The quantum defect of the 1s nf series around a charge 4 with an inner particle of mass 2 and charge −3

In atomic units and in the continuum, with a fixed centre, H = p₁²/4 + p₂²/2 − 12/r₁ − 4/r₂ + 3/r₁₂. Write its levels with L = 3 and odd parity as −144 + εₙ, for n = 4, 5, …, and bound εₙ.

Final and intermediate bounds are rounded outwards (lower ones down, upper ones up), with their coefficients rounded in the safe direction. Gaps come from the printed bounds.

1. Projection. Let P put particle 1 in e^(−24r), at −144. States orthogonal to P lie above −36 − 8 = −44 even without repulsion. As ⟨r₁²⟩ = 1/192 ≤ 0.0722², Pr₁₂P ≤ √(r² + 0.0722²)P, with r = r₂. By Cauchy–Schwarz 1/r₁₂ ≥ P(Pr₁₂P)⁻¹P, so the εₙ lie above the f levels of V = −4/r + 3/√(r² + 0.0722²).

2. Tangents. With y = r/0.0722, the repulsion is 0.2166f(y)/r², where f = y²/√(1 + y²). Its slope y(y² + 2)/(1 + y²)^(3/2) rises until y = √2 and then stays above 1, so f lies above its tangents of slope at most 1, whose coefficients are rounded down here. Each gives a Coulomb potential with a 1/r² term, which is solved by lowering ℓ and n by some δ. The rows include the best of six tangents tried.
At y = 8/15, the line 0.836y − 0.196 gives V ≥ −1.492/r − 0.0425/r², δ = 3.5 − √(3.5² − 0.085) ≤ 0.0122 and ε₄ ≥ −1.492²/(2·3.9878²) ≥ −0.069991.
At y = 3/4, the line 0.984y − 0.288 gives V ≥ −1.048/r − 0.0624/r², δ = 3.5 − √(3.5² − 0.1248) ≤ 0.0179 and ε₄ ≥ −1.048²/(2·3.9821²) ≥ −0.034632.
At y² = (√5 − 1)/2, the line y − 0.301 gives V ≥ −1/r − 0.0652/r², δ = 3.5 − √(3.5² − 0.1304) ≤ 0.0187 and ε₄ ≥ −1²/(2·3.9813²) ≥ −0.031545.

3. Trial states. The cloud of e^(−24r) has the potential 1/r − (24 + 1/r)e^(−48r) < 1/r. So outer orbitals of charge 1 give εₙ ≤ −1/(2n²), by min–max. In particular ε₄ ≤ −1/32 = −0.03125.

Result: −0.031545 ≤ ε₄ ≤ −0.03125. Relative to the fully screened binding energy, 1/32, the gaps are 124% (slope 0.836), 10.8% (slope 0.984) and 0.94% (slope 1). Higher up, with the best of these lines each time:
−0.02016 ≤ −1²/(2·4.9813²) ≤ ε₅ ≤ −1/50 = −0.02
−0.013976 ≤ −1²/(2·5.9813²) ≤ ε₆ ≤ −1/72 ≤ −0.013888
−0.007850 ≤ −1²/(2·7.9813²) ≤ ε₈ ≤ −1/128 ≤ −0.007812
−0.0012524 ≤ −1²/(2·19.9813²) ≤ ε₂₀ ≤ −1/800 = −0.00125
Every member's quantum defect lies between 0 and 0.0187.

Second case. With a fixed centre, H = p₁²/4 + p₂²/2 − 18/r₁ − 6/r₂ + 3/r₁₂. Write its levels with L = 3 and odd parity as −324 + εₙ, for n = 4, 5, …, and bound εₙ.

1. Projection. Let P put particle 1 in e^(−36r), at −324. States orthogonal to P lie above −81 − 18 = −99 even without repulsion. As ⟨r₁²⟩ = 1/432 ≤ 0.0482², Pr₁₂P ≤ √(r² + 0.0482²)P, with r = r₂. By Cauchy–Schwarz 1/r₁₂ ≥ P(Pr₁₂P)⁻¹P, so the εₙ lie above the f levels of V = −6/r + 3/√(r² + 0.0482²).

2. Tangents. With y = r/0.0482, the repulsion is 0.1446f(y)/r², where f = y²/√(1 + y²).
At y = 8/15, the line 0.836y − 0.196 gives V ≥ −3.492/r − 0.0284/r², δ = 3.5 − √(3.5² − 0.0568) ≤ 0.00813 and ε₄ ≥ −3.492²/(2·3.99187²) ≥ −0.38262.
At y = 3/4, the line 0.984y − 0.288 gives V ≥ −3.048/r − 0.0417/r², δ = 3.5 − √(3.5² − 0.0834) ≤ 0.0120 and ε₄ ≥ −3.048²/(2·3.988²) ≥ −0.29208.
At y² = (√5 − 1)/2, the line y − 0.301 gives V ≥ −3/r − 0.0436/r², δ = 3.5 − √(3.5² − 0.0872) ≤ 0.0125 and ε₄ ≥ −3²/(2·3.9875²) ≥ −0.28302.

3. Trial states. The cloud of e^(−36r) has the potential 1/r − (36 + 1/r)e^(−72r) < 1/r. So outer orbitals of charge 3 give εₙ ≤ −9/(2n²), by min–max. In particular ε₄ ≤ −9/32 = −0.28125.

Result: −0.28302 ≤ ε₄ ≤ −0.28125. Relative to the fully screened binding energy, 9/32, the gaps are 36.0% (slope 0.836), 3.9% (slope 0.984) and 0.63% (slope 1). Higher up, with the best of these lines each time:
−0.18091 ≤ −3²/(2·4.9875²) ≤ ε₅ ≤ −9/50 = −0.18
−0.12553 ≤ −3²/(2·5.9875²) ≤ ε₆ ≤ −1/8 = −0.125
−0.07054 ≤ −3²/(2·7.9875²) ≤ ε₈ ≤ −9/128 ≤ −0.07031
−0.011265 ≤ −3²/(2·19.9875²) ≤ ε₂₀ ≤ −9/800 = −0.01125
Every member's quantum defect lies between 0 and 0.0125.

Third case. With a fixed centre, H = p₁²/4 + p₂²/2 − 24/r₁ − 8/r₂ + 3/r₁₂. Write its levels with L = 3 and odd parity as −576 + εₙ, for n = 4, 5, …, and bound εₙ.

1. Projection. Let P put particle 1 in e^(−48r), at −576. States orthogonal to P lie above −144 − 32 = −176 even without repulsion. As ⟨r₁²⟩ = 1/768 ≤ 0.0361², Pr₁₂P ≤ √(r² + 0.0361²)P, with r = r₂. By Cauchy–Schwarz 1/r₁₂ ≥ P(Pr₁₂P)⁻¹P, so the εₙ lie above the f levels of V = −8/r + 3/√(r² + 0.0361²).

2. Tangents. With y = r/0.0361, the repulsion is 0.1083f(y)/r², where f = y²/√(1 + y²).
At y = 8/15, the line 0.836y − 0.196 gives V ≥ −5.492/r − 0.0213/r², δ = 3.5 − √(3.5² − 0.0426) ≤ 0.00610 and ε₄ ≥ −5.492²/(2·3.9939²) ≥ −0.94545.
At y = 3/4, the line 0.984y − 0.288 gives V ≥ −5.048/r − 0.0312/r², δ = 3.5 − √(3.5² − 0.0624) ≤ 0.00893 and ε₄ ≥ −5.048²/(2·3.99107²) ≥ −0.79989.
At y² = (√5 − 1)/2, the line y − 0.301 gives V ≥ −5/r − 0.0326/r², δ = 3.5 − √(3.5² − 0.0652) ≤ 0.00933 and ε₄ ≥ −5²/(2·3.99067²) ≥ −0.78491.

3. Trial states. The cloud of e^(−48r) has the potential 1/r − (48 + 1/r)e^(−96r) < 1/r. So outer orbitals of charge 5 give εₙ ≤ −25/(2n²), by min–max. In particular ε₄ ≤ −25/32 = −0.78125.

Result: −0.78491 ≤ ε₄ ≤ −0.78125. Relative to the fully screened binding energy, 25/32, the gaps are 21.0% (slope 0.836), 2.4% (slope 0.984) and 0.47% (slope 1). Higher up, with the best of these lines each time:
−0.5019 ≤ −5²/(2·4.99067²) ≤ ε₅ ≤ −1/2 = −0.5
−0.3484 ≤ −5²/(2·5.99067²) ≤ ε₆ ≤ −25/72 ≤ −0.3472
−0.19577 ≤ −5²/(2·7.99067²) ≤ ε₈ ≤ −25/128 ≤ −0.19531
−0.031280 ≤ −5²/(2·19.99067²) ≤ ε₂₀ ≤ −1/32 = −0.03125
Every member's quantum defect lies between 0 and 0.00933.

Fourth case. With a fixed centre, H = p₁²/4 + p₂²/2 − 36/r₁ − 12/r₂ + 3/r₁₂. Write its levels with L = 3 and odd parity as −1296 + εₙ, for n = 4, 5, …, and bound εₙ.

1. Projection. Let P put particle 1 in e^(−72r), at −1296. States orthogonal to P lie above −324 − 72 = −396 even without repulsion. As ⟨r₁²⟩ = 1/1728 ≤ 0.0241², Pr₁₂P ≤ √(r² + 0.0241²)P, with r = r₂. By Cauchy–Schwarz 1/r₁₂ ≥ P(Pr₁₂P)⁻¹P, so the εₙ lie above the f levels of V = −12/r + 3/√(r² + 0.0241²).

2. Tangents. With y = r/0.0241, the repulsion is 0.0723f(y)/r², where f = y²/√(1 + y²).
At y = 8/15, the line 0.836y − 0.196 gives V ≥ −9.492/r − 0.0142/r², δ = 3.5 − √(3.5² − 0.0284) ≤ 0.00406 and ε₄ ≥ −9.492²/(2·3.99594²) ≥ −2.82129.
At y = 3/4, the line 0.984y − 0.288 gives V ≥ −9.048/r − 0.0209/r², δ = 3.5 − √(3.5² − 0.0418) ≤ 0.00598 and ε₄ ≥ −9.048²/(2·3.99402²) ≥ −2.56599.
At y² = (√5 − 1)/2, the line y − 0.301 gives V ≥ −9/r − 0.0218/r², δ = 3.5 − √(3.5² − 0.0436) ≤ 0.00624 and ε₄ ≥ −9²/(2·3.99376²) ≥ −2.53917.

3. Trial states. The cloud of e^(−72r) has the potential 1/r − (72 + 1/r)e^(−144r) < 1/r. So outer orbitals of charge 9 give εₙ ≤ −81/(2n²), by min–max. In particular ε₄ ≤ −81/32 = −2.53125.

Result: −2.53917 ≤ ε₄ ≤ −2.53125. Relative to the fully screened binding energy, 81/32, the gaps are 11.5% (slope 0.836), 1.4% (slope 0.984) and 0.31% (slope 1). Higher up, with the best of these lines each time:
−1.6241 ≤ −9²/(2·4.99376²) ≤ ε₅ ≤ −81/50 = −1.62
−1.1274 ≤ −9²/(2·5.99376²) ≤ ε₆ ≤ −9/8 = −1.125
−0.63381 ≤ −9²/(2·7.99376²) ≤ ε₈ ≤ −81/128 ≤ −0.63281
−0.101314 ≤ −9²/(2·19.99376²) ≤ ε₂₀ ≤ −81/800 = −0.10125
Every member's quantum defect lies between 0 and 0.00624.